Bounds on the spin states of a dimer of edge-sharing t₂g ions with seven electrons

The cluster has six orbitals and seven electrons, with model parameters in eV:
- ion A: orbitals xz, yz and xy at ε = 0, with xz and yz raised by 0.5; U = 4, J = 0.8
- ion B: orbitals xz, yz and xy at ε = −1, with xz and yz raised by 0.5; U = 4, J = 0.8
Each atom has Σ εᵢnᵢ + U Σ nᵢ↑nᵢ↓, plus Kanamori's (U − 5J/2)nᵢnⱼ − 2J Sᵢ·Sⱼ + J(c†ᵢ↑c†ᵢ↓cⱼ↓cⱼ↑ + h.c.) for each pair of its orbitals. The hopping −t Σσ (c†ᵢσ cⱼσ + h.c.) has t = 1 for A(xy)–B(xy); t = −0.2 for A(xz)–B(yz) and A(yz)–B(xz).

E(S) is this finite model's lowest energy with total spin S, measured from 16.4 eV, the rounded minimum without hopping. Which spin is lowest, and how much of the Hilbert space does a proof need?

Bounds are rounded outwards (lower ones down, upper ones up, after a tiny safety margin that can shift even round values). Unless stated otherwise, differences and percentages come from the printed numbers, and those marked ≤ are rounded up.

Write n(s) for an atom with n electrons and spin s. The atomic multiplets used below are
- A: 2(1) at 2.1; 3(3/2) at 5.8; 3(1/2) at 8.057, 8.2 and 9.943; 4(1) at 14.6 and 15.1; 4(0) at 16.2
- B: 3(3/2) at 2.8; 3(1/2) at 5.057, 5.2 and 6.943; 4(1) at 10.6 and 11.1; 4(0) at 12.2 and 12.7; 5(1/2) at 20.5

Sort the states of spin S into classes by the multiplet on each atom. If a state's parts have lengths xₖ, then ⟨H⟩ ≥ Σ fₖxₖ² − 2Σ τₖₗxₖxₗ, where fₖ is class k's atomic energy and τₖₗ, for l < k, is the norm of the hopping between two classes. So this comparison matrix's lowest eigenvalue bounds E(S) from below. H also conserves the parity of the electron count in each of {A(xz), B(yz)}, {A(yz), B(xz)} and {A(xy), B(xy)}, so each parity sector can have its own matrix, and E(S) is at least the least of their bounds. Numerically a lowest state lies in (even, even, odd) for S = 1/2, 3/2 and 5/2. There the matrix has 36 classes for S = 1/2, 12 classes for S = 3/2 and two classes for S = 5/2, of which the table lists the main ones.

class | A B | f | τ to earlier rows, S = 1/2 | τ to earlier rows, S = 3/2 | τ to earlier rows, S = 5/2 | x² at the bound, S = 5/2 | true weight
1 | 3(3/2) 4(1) | 0 | – | – | – | 0.724 | 0.724
2 | 4(1) 3(3/2) | 1 | 0.333 to 1 | 0.667 to 1 | 1.00 to 1 | 0.276 | 0.276
3 | 3(3/2) 4(0) | 1.6 | no such state | – | no such state | – | –
4 | 3(1/2) 4(1) | 2.4 | 0.943 to 2 | 0.745 to 2 | no such state | – | –
5 | 4(0) 3(3/2) | 2.6 | no such state | 1.00 to 4 | no such state | – | –
6 | 3(1/2) 4(1) | 2.757 | 0.286 to 2 | 0.226 to 2, 0.175 to 5 | no such state | – | –
7 | 4(1) 3(1/2) | 3.4 | 0.943 to 1, 0.333 to 4, 0.0875 to 6 | 0.745 to 1, 1.00 to 3, 0.667 to 4, 0.175 to 6 | no such state | – | –
8 | 4(1) 3(1/2) | 3.757 | 0.286 to 1, 0.0875 to 4, 0.117 to 6 | 0.226 to 1, 0.175 to 3, 0.175 to 4, 0.235 to 6 | no such state | – | –
9 | 3(1/2) 4(0) | 4 | 1.00 to 7, 0.214 to 8 | no such state | no such state | – | –
10 | 3(1/2) 4(0) | 4.357 | 0.262 to 7, 0.204 to 8 | no such state | no such state | – | –
11 | 3(1/2) 4(1) | 4.643 | 0.158 to 2, 0.0485 to 7, 0.212 to 8 | 0.125 to 2, 0.0970 to 5, 0.0970 to 7, 0.424 to 8 | no such state | – | –
12 | 4(0) 3(1/2) | 5 | 1.00 to 4, 0.214 to 6, 1.00 to 9, 0.151 to 10, 0.119 to 11 | no such state | no such state | – | –
13 | 4(1) 3(1/2) | 5.643 | 0.158 to 1, 0.0485 to 4, 0.212 to 6, 0.119 to 9, 0.367 to 10, 0.383 to 11 | 0.125 to 1, 0.0970 to 3, 0.0970 to 4, 0.424 to 6, 0.765 to 11 | no such state | – | –
14 | 2(1) 5(1/2) | 6.2 | 0.327 to 1, 0.100 to 4, 0.437 to 6, 0.245 to 9, 0.757 to 10, 0.242 to 11 | 0.258 to 1, 0.200 to 3, 0.200 to 4, 0.875 to 6, 0.485 to 11 | no such state | – | –

With their entries unrounded, the whole matrices' lowest eigenvalues are at least −0.4542, −0.5985 and −0.6181. Next, keep all states below a cut in f. Alone they give an upper bound. Keeping their coupling to the rest, whose own block is replaced by floors from its comparison matrix, gives a lower bound. For S = 5/2 the cuts keep 3, 6, 6, 6 and 6 of 6 states. The last row is a verified diagonalization, and the others took 0.8 s in all.

method | E(1/2) | E(3/2) | E(5/2)
classes by charge alone | ≥ −1.545 | ≥ −1.343 | ≥ −0.619
classes by multiplet | ≥ −0.455 | ≥ −0.600 | ≥ −0.619
classes by multiplet and parity | ≥ −0.455 | ≥ −0.599 | ≥ −0.619
cut at 1 eV | [−0.455, 0.001] | [−0.599, 0.001] | [−0.619, 0.001]
cut at 3 eV | [−0.455, −0.144] | [−0.501, −0.381] | [−0.619, −0.618]
cut at 6 eV | [−0.386, −0.358] | [−0.498, −0.482] | [−0.619, −0.618]
cut at 10 eV | [−0.381, −0.378] | [−0.498, −0.497] | [−0.619, −0.618]
cut at 16 eV | [−0.381, −0.380] | [−0.498, −0.497] | [−0.619, −0.618]
all states | [−0.3802, −0.3801] | [−0.4979, −0.4978] | [−0.6181, −0.6180]

For S = 5/2 the multiplet bound in the sector shown is tight to 10⁻⁶ eV before rounding. The ground state is a sextet, and the quartet is 120.1 to 120.3 meV higher. Given its upper bound, the rows down to classes by multiplet already exclude the other spins shown. Successive intervals from S = 1/2 are in the ratio 1 : 1.02, where a Heisenberg coupling gives 1 : 5/3 and pure double exchange gives equal ones.

With every hopping scaled, the bound by multiplet and parity and a numerical eigenvector give these brackets.

factor | E(1/2) | E(3/2) | E(5/2) | width/|E(5/2)|
0.25 | [−0.02615, −0.02582] | [−0.03947, −0.03880] | [−0.05902, −0.05901] | ≤0.02%
0.5 | [−0.1065, −0.1013] | [−0.1557, −0.1464] | [−0.20711, −0.20710] | ≤0.01%
1.5 | [−1.094, −0.786] | [−1.273, −0.949] | [−1.08114, −1.08113] | ≤0.01%
2 | [−2.082, −1.537] | [−2.098, −1.453] | [−1.56156, −1.56155] | ≤0.01%